Branching on symmetry in a 2-RDM bound: 6 electrons in 6 orbitals of dichlorocarbene with its Cl1–C–Cl3 angle at 155°

Dichlorocarbene (CCl₂, SMILES Cl[C]Cl, with its heavy atoms numbered from the left), with its Cl1–C–Cl3 angle set to 155°. Bond lengths in Å: Cl1–C, C–Cl3 1.67. We keep 6 electrons in 6 delocalized RHF/6-31G orbitals, named by their main parts, and freeze the other 34. Filled in the mean field: 1 = σ(Cl1–C) + σ(C–Cl3) + sp(C), 2 = σ(Cl1–C) − σ(C–Cl3), 3 = sp(C). Empty: 4 = p(C), 5 = σ*(Cl1–C) − σ*(C–Cl3), 6 = σ*(Cl1–C) + σ*(C–Cl3).

H = Σ h_pq E_pq + ½ Σ (pq|rs)(E_pq E_rs − δ_qr E_ps), where E_pq = a_p†a_q + b_p†b_q, and a and b annihilate up and down electrons. Our bounds are for this finite model, defined by these rounded integrals, with h_pq = h_qp, (pq|rs) = (qp|rs) = (rs|pq) and all others zero. All energies are in millihartree.
h11 = −3248, h22 = −2966, h33 = −2714, h44 = −2640, h55 = −2216, h66 = −2236, h13 = −70, h15 = 384, h26 = 463, h35 = −122
(11|11) = 514, (11|22) = 477, (11|33) = 474, (11|44) = 489, (11|55) = 453, (11|66) = 488, (22|22) = 479, (22|33) = 428, (22|44) = 432, (22|55) = 425, (22|66) = 472, (33|33) = 609, (33|44) = 505, (33|55) = 392, (33|66) = 485, (44|44) = 549, (44|55) = 425, (44|66) = 482, (55|55) = 437, (55|66) = 434, (66|66) = 523
(12|12) = 143, (13|13) = 67, (14|14) = 66, (15|15) = 92, (16|16) = 49, (23|23) = 21, (24|24) = 12, (25|25) = 68, (26|26) = 100, (34|34) = 38, (35|35) = 26, (36|36) = 37, (45|45) = 42, (46|46) = 22, (56|56) = 85
(11|13) = −12, (11|15) = −89, (11|26) = −90, (11|35) = 34, (22|13) = −6, (22|15) = −34, (22|26) = −56, (22|35) = 10, (33|13) = 78, (33|15) = −92, (33|26) = −127, (33|35) = 25, (44|13) = 31, (44|15) = −110, (44|26) = −115, (44|35) = 26, (55|13) = −35, (55|15) = −64, (55|26) = −44, (55|35) = 31, (66|13) = 21, (66|15) = −72, (66|26) = −105, (66|35) = 17
(12|16) = −14, (12|23) = −15, (12|25) = 61, (12|36) = −46, (12|56) = 99, (13|15) = 6, (13|26) = −30, (13|35) = −18, (14|34) = 27, (14|45) = −48, (15|26) = 76, (15|35) = −40, (16|23) = −16, (16|25) = 36, (16|36) = 9, (23|25) = −16, (23|36) = −12, (23|56) = −17, (24|46) = −13, (25|36) = −23, (25|56) = 53, (26|35) = −23, (34|45) = −13, (36|56) = −30

We want a narrow window on the energy E of the lowest singlet. Does symmetry help more than further positivity conditions? The variational 2-RDM (two-electron reduced density matrix) lower bound, or bootstrap, is a semidefinite program. Its unknowns are the one- and two-body moments (expectation values), and it minimizes ⟨H⟩ under conditions that the true state meets. The moments that it finds, the minimizer, need not be those of any state. They can be taken real, and averaged over spin rotations and the changes of orbitals' signs that leave H unchanged. We start with the sum rules ⟨N⟩ = 6, ⟨E_pq N⟩ = 6⟨E_pq⟩ and ⟨S²⟩ = 0, and with ⟨O†O⟩ ≥ 0 for every O that removes two electrons (the P condition), adds two (Q) or moves one (G). Our plan from the start is to branch on a symmetry. In the first step we compare that with some cheap conditions, and then we set a target for the gap. At each later step we try further conditions, going on to larger ones, up to a limit, if none gains much. We shortlist them by their results, and from that list keep the cheapest that meets the target, or else the cheapest that gains at least nine tenths as much as the best.

For orbital 1, say, α1 = a1†a1, β1 = b1†b1, α1′ = 1 − α1, n1 = E11, m1 = 2 − n1, S1 is its spin, and z1, s1 and d1 project on zero, single and double occupation. A configuration lists the number of electrons in each orbital. The upper bound comes from a trial state, here the lowest singlet eigenvector, at −11241.956. Its main configurations, with their weights rounded down, are 222000 94.7%, 220200 2.4%, 112011 0.50%, 121020 0.38%, 221010 0.30%, 202002 0.24%. Numbers are computed in floating point unless they are called proved. Proved bounds are rounded outwards. Unproved energies and gains can be off by 1 in their last digit, as we round them so that they add up. Working uses the printed numbers, an expectation value given without working uses the unrounded moments, and a 0 may be a small number rounded.

Step 1. P, Q and G give −11250.953, which leaves a gap of 8.997. We show a few of the moments, rounded, in units of 10⁻⁴. We mostly pick ones that differ a lot from the trial state's, or that a test below depends on.
moment | meaning | trial state | minimizer
d6 | orbital 6 doubly occupied | 40 | 76
m3 | holes in sp(C) | 664 | 872
m1n4 | holes in orbital 1 times electrons in p(C) | 100 | 380
n4n6 | electrons in p(C) times electrons in orbital 6 | 9 | 274
S1·S6 | spin correlation of orbital 1 and orbital 6 | 12 | 31
E41² | a pair from orbital 1 to p(C) | −721 | −1574
E51E62 | electrons from orbital 1 to orbital 5 and from orbital 2 to orbital 6 | −1141 | −1521
Against the trial state, the minimizer changes the terms of H that move no electrons by +10.50. Among the others, it saves most on moving a pair from orbital 1 to p(C) (−5.63), then two electrons from orbitals 1 and 2 to orbitals 5 and 6 (−5.19), then two electrons from orbital 1 and sp(C) to orbital 5 (−2.39).
With K = n4 + n5 + n6 electrons excited, ⟨K(K − 1)⟩/⟨K⟩ would be 1 for double excitations alone. It is 1.02 in the trial state and 1.72 in the minimizer, whose excitations come in larger bunches.

To find the numbered tests, we scan thousands of simple inequalities at the minimizer, and pick a few that it breaks, favouring short ones with a large estimated gain.

(1) W = S5·S6 − 2 S1·S6 vanishes unless orbital 6 has an unpaired electron. If only orbital 5 has one too, W ≥ −¾, and if only 1 has, W ≥ −½. If both have, W is −¼ in the quartet and ¼ ± ½√7 in the doublets. So, rounding down, W ≥ −(9/8) s6.
⟨(9/8) s6 + S5·S6 − 2 S1·S6⟩ = (9/8)(54) + (−41) − 2(31) ≈ −42, which is impossible. The trial state gives 13.1. Mixing in 42/55.1 ≈ 76% of the trial state would repair it, so alone it can close at most that much of the gap.

Erdahl's T1 condition is ⟨O†O + OO†⟩ ≥ 0 for any sum O of products of three annihilators. The three-body terms cancel. T2 is like T1, but for products of a creator followed by two annihilators. Braces limit O to some orbitals. Doublet or quartet limits O to that spin. We can ask that a few orbitals have a positive reduced density matrix, with only the electron numbers and spins that the other orbitals can complete. Its higher moments are new unknowns, shared with any other condition on those orbitals.
A condition's cost is its number of Lagrange multipliers: one for an equation or inequality, and r(r + 1)/2 for each spin block with r rows, which makes 2034 for P, Q and G. Its least eigenvalue is that of its matrix at the current minimizer, in the moments' units, with a row for each distinct product of operators. Its gain is the rise in the bound when we add it and solve again. A density matrix has a row for each allowed state. Higher moments are chosen to make the least eigenvalue as large as possible, even where kept conditions share them.
To search for good orbitals for a type of condition, we estimate the gains of many choices, solve with up to three of the most promising, and list the best. Other candidates may just take the orbitals of a numbered test. In all we solve with 12 conditions, and list 6.
condition | cost | least eigenvalue | gain
(1) alone | 1 | – | 0.433
T1 on {1,3,4} | 37 | −38 | 0.670
density matrix of {1,3,5} | 105 | −6.3 | 2.540
(1) for every choice of orbitals | 120 | – | 0.540
quartet T2 on {1,3,4,5} | 300 | −71 | 2.859
density matrices of {1,3,5}, {1,5,6} and {2,4,6} | 315 | −6.3 | 3.418

Now consider symmetry. Every term of H changes the number of electrons in {4}, {2,6} or {1,3,5} by an even amount, so an eigenstate can be taken to have a definite parity there, which is that of the number of singly occupied orbitals.
{4} is even in the trial state, which requires −s4 = 0. The minimizer has ⟨−s4⟩ = −43, which shows that it mixes in the other parity.
{2,6} is even in the trial state, which requires −s2 + s6 = 0. The minimizer has ⟨−s2 + s6⟩ = −57 + 54 = −3, which shows that it mixes in the other parity.
{1,3,5} is even in the trial state, which requires four inequalities. The minimizer does worst on s1 − s3 + s5 ≥ 0, with ⟨s1 − s3 + s5⟩ = 51 − 214 + 97 = −66, which shows that it mixes in the other parity.

We can add the density matrix of such a set with both parities, or branch: solve once with only its even states and once with only its odd ones, and take the lower of the two bounds.
orbitals | both parities | even | odd | gain
{4} | −11250.953 | −11250.703 | −11183.140 | 0.250
{2,6} | −11250.953 | −11250.950 | −10826.512 | 0.003
{1,3,5} | −11248.413 | −11248.379 | −11182.815 | 2.574
As planned, we branch. Going by the table, we pick {1,3,5}, which gains less than the best of the conditions above, even though we put a low cap on their cost. The density matrix with both parities already gives 2.540 of that gain. Adding all of T1 instead would gain 6.091 at a cost of 2695. The odd branch is already above the trial state, so only the even one needs more work, and its gap is 6.423. We set a target of 0.7. From now on, a density matrix keeps only the states that can occur in that branch.

Step 2.
moment | meaning | trial state | minimizer
d6 | orbital 6 doubly occupied | 40 | 75
m2n4 | holes in orbital 2 times electrons in p(C) | 11 | 246
m2n6 | holes in orbital 2 times electrons in orbital 6 | 180 | 318
n4n6 | electrons in p(C) times electrons in orbital 6 | 9 | 236
E51E62 | electrons from orbital 1 to orbital 5 and from orbital 2 to orbital 6 | −1141 | −1425
⟨K(K − 1)⟩/⟨K⟩ is 1.83, against 1.02 in the trial state.

(2) This tests the amplitude for moving two electrons from orbitals 1 and 5 to orbitals 2 and 6 with the T2 operators u = b6†a5a6 and v = b1†a2a6, writing (u,v) for ⟨u†v + vu†⟩.
(u,u) = ⟨α5α6β6′ + α5′α6′β6⟩ = ⟨β6 + α5α6 − α5β6 − α6β6⟩ = 101 + 29 − 60 − 75 = −5, which is already impossible
(v,v) = ⟨β1′α2α6 + β1α2′α6′⟩ = ⟨α2′ − β1′α2′ + β1′α6 − α2′α6⟩ = 102 − 68 + 47 − 86 = −5, which is already impossible
(u,v) = ⟨−a2†b6†b1a5⟩ = 15
For O = 3u − 2v, (O,O) = 9(−5) + 4(−5) − 12(15) = −245, which is impossible. The trial state gives 57.

(3) X = α5 + α6 − α2′ takes integer values, so X(X − 1) ≥ 0.
⟨½X(X − 1)⟩ = ⟨α2′ − α2′α5 − α2′α6 + α5α6⟩ = 102 − 63 − 86 + 29 = −18, which is impossible. The trial state gives 0.1.

(4) The spin of orbital 5 can couple to orbital 6 only while that holds one electron, and S5·S6 is −¾ in a singlet and ¼ in a triplet. So S5·S6 ≥ −¾ s6.
⟨¾ s6 + S5·S6⟩ = ¾(52) + (−46) = −7, which is impossible. The trial state gives 8.9. So alone it can close at most 7/15.9 ≈ 44% of the gap.

Three sets in braces give the orbitals for each of O's three factors.
We solve with 19 conditions, and list 11.
condition | cost | least eigenvalue | gain
(4) alone | 1 | – | 0.044
(2) with any coefficients | 3 | −19 | 0.409
(3) for every choice of orbitals | 20 | – | 0.293
(4) for every choice of orbitals | 30 | – | 0.047
T1 on {2,5,6} | 37 | −19 | 0.388
quartet T2 on {1,5,6} | 45 | −12 | 0.355
T2 on {1,6}†{6}{2,5} | 46 | −24 | 0.496
T1 on {4}{3,6}{1,3,5,6} | 93 | −43 | 1.174
density matrix of {2,5,6} | 104 | −2.1 | 1.214
quartet T1 | 210 | −21 | 1.032
quartet T2 on {1,3,4,5} | 300 | −39 | 0.761
We keep T1 on {4}{3,6}{1,3,5,6}, and the gap falls to 5.249.

Step 3.
moment | meaning | trial state | minimizer
m1m2 | holes in orbital 1 times holes in orbital 2 | 55 | 198
m2n6 | holes in orbital 2 times electrons in orbital 6 | 180 | 278
m3n6 | holes in sp(C) times electrons in orbital 6 | 69 | 317
n4n6 | electrons in p(C) times electrons in orbital 6 | 9 | 215
E51E62 | electrons from orbital 1 to orbital 5 and from orbital 2 to orbital 6 | −1141 | −1370
⟨K(K − 1)⟩/⟨K⟩ is 1.80, against 1.02 in the trial state.

(5) This tests the amplitude for moving a pair from orbital 1 to orbital 2 with the T2 operators u = a1†a2a6, v = b1†a2b6, w = b2†a1b6 and x = b2†b1a6.
(u,u) = ⟨α1′α2α6 + α1α2′α6′⟩ = ⟨α2′ − α1′α2′ + α1′α6 − α2′α6⟩ = 93 − 41 + 36 − 76 = 12
(v,v) = ⟨β1′α2β6 + β1α2′β6′⟩ = ⟨α2′ − β1′α2′ + β1′β6 − α2′β6⟩ = 93 − 58 + 36 − 63 = 8
(w,w) = ⟨α1β2′β6 + α1′β2β6′⟩ = ⟨α1′ − α1′β2′ − α1′β6 + β2′β6⟩ = 121 − 58 − 53 + 76 = 86
(x,x) = ⟨β1β2′α6 + β1′β2α6′⟩ = ⟨β1′ − β1′β2′ − β1′α6 + β2′α6⟩ = 121 − 41 − 53 + 63 = 90
(u,v) = ⟨a1†b6†b1a6⟩ = −16
(u,w) = 0
(u,x) = ⟨a2†b2†b1a1⟩ = 41
(v,w) = ⟨−a2†b2†b1a1⟩ = −41
(v,x) = 0
(w,x) = ⟨−a1†b6†b1a6⟩ = 16
For O = 2u + 2v + w − x, (O,O) = 4(12) + 4(8) + 86 + 90 + 8(−16) + 4(0) − 4(41) + 4(−41) − 4(0) − 2(16) = −232, which is impossible. The trial state gives 200. So alone it can close at most 232/432 ≈ 54% of the gap.

We solve with 17 conditions, and list 8.
condition | cost | least eigenvalue | gain
(5) alone | 1 | – | 0.256
T2 on {1,2}†{6}{1,2} | 46 | −24 | 0.257
quartet T1 on {1,2,3,5,6} | 55 | −20 | 0.932
density matrix of {1,2,6} | 104 | −2.5 | 0.384
density matrix of {2,5,6} | 104 | −1.5 | 0.584
T1 on {2,3,5,6} | 220 | −16 | 0.202
quartet T2 on {1,2,5,6} | 300 | −16 | 0.782
T1 on {1,2}{1,5,6}{1,3,5,6} | 396 | −40 | 1.353
We keep T1 on {1,2}{1,5,6}{1,3,5,6}, and the gap falls to 3.896.

Step 4.
moment | meaning | trial state | minimizer
d6 | orbital 6 doubly occupied | 40 | 62
m3n5 | holes in sp(C) times electrons in orbital 5 | 199 | 428
n4n5 | electrons in p(C) times electrons in orbital 5 | 13 | 190
S2·S6 | spin correlation of orbital 2 and orbital 6 | −18 | −24
E51E62 | electrons from orbital 1 to orbital 5 and from orbital 2 to orbital 6 | −1141 | −1361
Against the trial state, the minimizer changes the terms of H that move no electrons by +4.93. Among the others, it saves most on moving two electrons from orbitals 1 and 2 to orbitals 5 and 6 (−3.20), then a pair from orbital 1 to p(C) (−1.65), then two electrons from orbital 1 and sp(C) to orbital 5 (−1.30).
⟨K(K − 1)⟩/⟨K⟩ is 1.68, against 1.02 in the trial state.

(6) The spin of orbital 6 can't pair fully with orbitals 2 and 5 at once. They have spin j ≤ 1, and its product with a spin ½ is at least −(j + 1)/2. So S6·(S2 + S5) ≥ −s6.
⟨s6 + S2·S6 + S5·S6⟩ = 50 + (−24) + (−36) = −10, which is impossible. The trial state gives 10.2. So alone it can close at most 10/20.2 ≈ 50% of the gap.

T2′ extends T2 by letting each of its two squares add its own single annihilators, on any of the same orbitals, to O.
We solve with 23 conditions, and list 11.
condition | cost | least eigenvalue | gain
(6) alone | 1 | – | 0.052
quartet T1 on {1,2,3,5,6} | 55 | −0.44 | 0.007
density matrix of {1,5,6} | 104 | −1.6 | 0.506
density matrix of {2,5,6} | 104 | −0.57 | 0.304
T1 on {2,6}{3,5}{1,3,5} | 157 | −11 | 0.309
quartet T1 | 210 | −0.44 | 0.007
T1 on {2,3,5,6} | 220 | −5.1 | 0.047
quartet T2 on {1,2,5,6} | 300 | −12 | 0.492
density matrix of {1,2,5,6} | 708 | −1.2 | 2.090
T1 on {1,2,3,5,6} | 875 | −14 | 0.749
T2′ on {1,5,6}†{5,6}{1,2,6} | 981 | −18 | 0.476
The last addition has cut the gain of quartet T1 on {1,2,3,5,6} from 0.932 to 0.007. We keep the density matrix of {1,2,5,6}, and the gap falls to 1.806.

Step 5.
moment | meaning | trial state | minimizer
z2 | orbital 2 empty | 50 | 57
m2m3 | holes in orbital 2 times holes in sp(C) | 35 | 169
m2n4 | holes in orbital 2 times electrons in p(C) | 11 | 149
n4n6 | electrons in p(C) times electrons in orbital 6 | 9 | 158
E51E62 | electrons from orbital 1 to orbital 5 and from orbital 2 to orbital 6 | −1141 | −1280
⟨K(K − 1)⟩/⟨K⟩ is 1.56, against 1.02 in the trial state.

(7) This tests the amplitude for moving two electrons from orbitals 2 and 5 to sp(C) and orbital 6 with the T2 operators u = b2†a2a6, v = b3†a2a5, w = b1†a1a6 and x = b3†a1a6.
(u,u) = ⟨α2β2′α6 + α2′β2α6′⟩ = ⟨α2′ − α2′β2′ − α2′α6 + β2′α6⟩ = 23
(v,v) = ⟨α2β3′α5 + α2′β3α5′⟩ = ⟨α2′ − α2′β3′ − α2′α5 + β3′α5⟩ = 79
(w,w) = ⟨α1β1′α6 + α1′β1α6′⟩ = ⟨α1′ − α1′β1′ − α1′α6 + β1′α6⟩ = 67
(x,x) = ⟨α1β3′α6 + α1′β3α6′⟩ = ⟨α1′ − α1′β3′ − α1′α6 + β3′α6⟩ = 69
(u,v) = ⟨−a6†b3†b2a5⟩ = −37
(u,w) = ⟨−a1†b2†b1a2⟩ = −23
(u,x) = ⟨−a2†b3†b2a1⟩ = 15
(v,w) = 0
(v,x) = ⟨a1†a6†a5a2⟩ = −53
(w,x) = ⟨b3†b1α1′ − b3†b1α6⟩ = 0
For O = 9u + 5v + 3w + 2x, (O,O) = 81(23) + 25(79) + 9(67) + 4(69) + 90(−37) + 54(−23) + 36(15) + 30(0) + 20(−53) + 12(0) = −375, which is impossible. The trial state gives 334.

We solve with 12 conditions, and list 6.
condition | cost | least eigenvalue | gain
T1 on {2,6}{3,5}{1,3,5} | 157 | −4.3 | 0.025
quartet T1 | 210 | −4.3 | 0.015
density matrix of {1,3,4,5} | 245 | −2.7 | 1.011
quartet T2 on {2,3,5,6} | 300 | −4.8 | 0.039
T2 on {1,2,3}†{1,2}{5,6} | 378 | −3.4 | 0.030
T1 on {1,2,3,5,6} | 875 | −9.3 | 0.181
We keep the density matrix of {1,3,4,5}, and the gap falls to 0.795.

Step 6.
moment | meaning | trial state | minimizer
m2m3 | holes in orbital 2 times holes in sp(C) | 35 | 98
m2n4 | holes in orbital 2 times electrons in p(C) | 11 | 73
n4n6 | electrons in p(C) times electrons in orbital 6 | 9 | 69
E43² | a pair from sp(C) to p(C) | −3118 | −3228
E51E62 | electrons from orbital 1 to orbital 5 and from orbital 2 to orbital 6 | −1141 | −1185
⟨K(K − 1)⟩/⟨K⟩ is 1.21, against 1.02 in the trial state.

We solve with 17 conditions, and list 8.
condition | cost | least eigenvalue | gain
density matrix of {2,4,6} | 56 | −1.1 | 0.010
quartet T1 | 210 | −3.2 | 0.016
T1 on {1,2,3,4} | 220 | 1.1 | 0.000
quartet T2 on {2,3,5,6} | 300 | −3.2 | 0.026
T1 on {1,2,5}{1,3,5,6}{2,3,5,6} | 796 | −3.2 | 0.072
quartet T2 on {1,2,3,5}†{1,3,5,6}{2,3,5,6} | 820 | −8.4 | 0.182
T1 on {1,2,3,5,6} | 875 | −3.2 | 0.080
all of T1 | 2695 | −8.9 | 0.244
We keep quartet T2 on {1,2,3,5}†{1,3,5,6}{2,3,5,6}, and the gap falls to 0.613.

That meets the target. Without branching, the same additions and the density matrix of {1,3,5} with both parities would leave 0.672. For comparison, the even branch would leave 2.389 with all of T1 at a cost of 2695, or 0.068 with all of T2′ at a cost of 30201.

For the conditions that we kept, the Lagrange multipliers write H as a constant plus terms with nonnegative expectation values (a sum-of-squares certificate, too long to print). Rounding them and the trial state, checking in exact arithmetic and rounding the result outwards proves that the odd branch is at least −11182.816, and that −11242.570 ≤ E ≤ −11241.956.
Evaluating the certificate in the trial state shows where the remaining gap is, rounded so as to add up: 0.047 in P, 0.078 in Q, 0.166 in G, 0.002 in the density matrix of {1,3,5}, 0.010 in T1 on {4}{3,6}{1,3,5,6}, 0.065 in T1 on {1,2}{1,5,6}{1,3,5,6}, 0.064 in the density matrix of {1,2,5,6}, 0.084 in the density matrix of {1,3,4,5} and 0.097 in quartet T2 on {1,2,3,5}†{1,3,5,6}{2,3,5,6}.